Stark shift of 9H-purine at 2 kV/cm

Treat 9H-purine (SMILES c1ncc2nc[nH]c2n1) as a rigid rotor with principal axes a, b and c, ignoring nuclear spin. Its calculated dipole (B3LYP/def2-SVPD) is 2.95 D along the a axis and 2.21 D along the b axis. With no angular momentum about the field, a state is a function of the field's direction n = (x, y, z) in the frame (a, b, c). In GHz, with its rounded rotational constants, a coupling of 0.5034 per D·kV/cm and L = −i n×∇ on the unit sphere,

H = 4.13 L_x² + 1.75 L_y² + 1.23 L_z² − 2.97x − 2.23y.

Bound its lowest eigenvalue E, and how well 2 kV/cm orients the dipole. All claims are about this model, not about experiment.

Bounds, including derived ones and any figure marked "at least", are rounded outwards (lower ones down, upper ones up), and the field term's minimum is rounded down. Gaps and percentages come from the printed bounds.

The field term alone gives E ≥ −3.71401. To use the kinetic energy, take Barta's bound E ≥ min Hψ/ψ with ψ = exp(k·n). The linear part of this local energy is (2.98k_x − 2.97)x + (5.36k_y − 2.23)y, when k_z = 0, and the rest is −4.13(n×k)_x² − 1.75(n×k)_y² − 1.23(n×k)_z². Cancelling the linear part, with k ≈ (0.997, 0.416, 0), proves E ≥ −2.46. The better choice k = (0.63, 0.3, 0) has

Hψ/ψ ≈ −1.0926x − 0.622y − 0.1107x² + 0.4649xy − 0.4882y² − 1.0663z².

Add 1.067(x² + y² + z² − 1), which is zero, and complete the squares:

0.9563(x + 0.2431y − 0.5713)² + 0.5223(y − 0.3412)² + 0.000725z² − 1.4399.

Done in exact fractions, this gives E ≥ −1.440.

From above, k = (0.8, 0.37, 0) has |⟨n⟩| = coth 2|k| − 1/(2|k|) = 0.4933818, with |k| = 0.8814193, and energy (0.4933818/0.8814193)(1.49·0.8² + 2.68·0.37² − 2.97·0.8 − 2.23·0.37). Hence E ≤ −1.0526.

For a convergent ladder, keep the spherical harmonics up to J, and within the rest replace the field term by its minimum, about −3.71401. That lowers H and leaves only shell J + 1 coupled; higher shells lie above 1.23(J + 2)(J + 3) − 3.71401. At J = 0 the coupled levels solve E = −2.97²/[3(−0.734 − E)] − 2.23²/[3(1.646 − E)], the rest of shell 1 lies at 2.166, and the bound is the least of all these.

J | lower | Ritz (upper) | gap/|E| | time
0 | −2.3 | 0 | 217% | 6 ms
1 | −1.095 | −0.999 | 9.0% | 4 ms
2 | −1.0625 | −1.0612 | 0.12% | 7 ms
3 | −1.0622247 | −1.0622191 | 0.00053% | 6 ms
4 | −1.0622241 | −1.0622240 | 9.4×10⁻⁶% | 6 ms

So the exponentials miss E by 36% from below and 0.91% from above, and the ladder passes them at J = 1 and J = 2. Second-order perturbation theory, −(2.97²/2.98 + 2.23²/5.36)/3 = −1.296, is too low by at least 0.23. Harmonic libration about the field, with quanta 3.023 and 4.401, gives half their sum less 3.71401, or −0.002, too high by at least 1.0. Taken alone, the dipole along a gives [−0.82575, −0.82574] and the dipole along b gives [−0.29786, −0.29785]; their sum is too low by at least 0.061.

E is concave in the field, and its slope against the relative field is −√(2.97² + 2.23²)⟨cos⟩, for the angle between dipole and field. At 1.98 and 2.02 kV/cm it is at least −1.044146 and −1.080397, against at most −1.062224 midway. So (−1.044146 + 1.062224)/0.01 ≤ √(2.97² + 2.23²)⟨cos⟩ ≤ (−1.062224 + 1.080397)/0.01, and for 9H-purine ⟨cos⟩ lies in [0.4867, 0.4894]. The last Ritz state has ⟨n⟩ = (0.454, 0.208, 0), uncertified, for a dipole along (0.8, 0.6, 0). The next eigenvalue of this H, 2.98 above E without a field, lies in [3.148268, 3.148269] by the last row's matrices, which is 4.21049 to 4.21050 above it.

Gaps and ratios use the printed bounds unless stated. Intermediate decimals and uncertified values are each rounded from full precision. The comparisons with E use the table's best bounds, which are tighter than the worked exponentials'.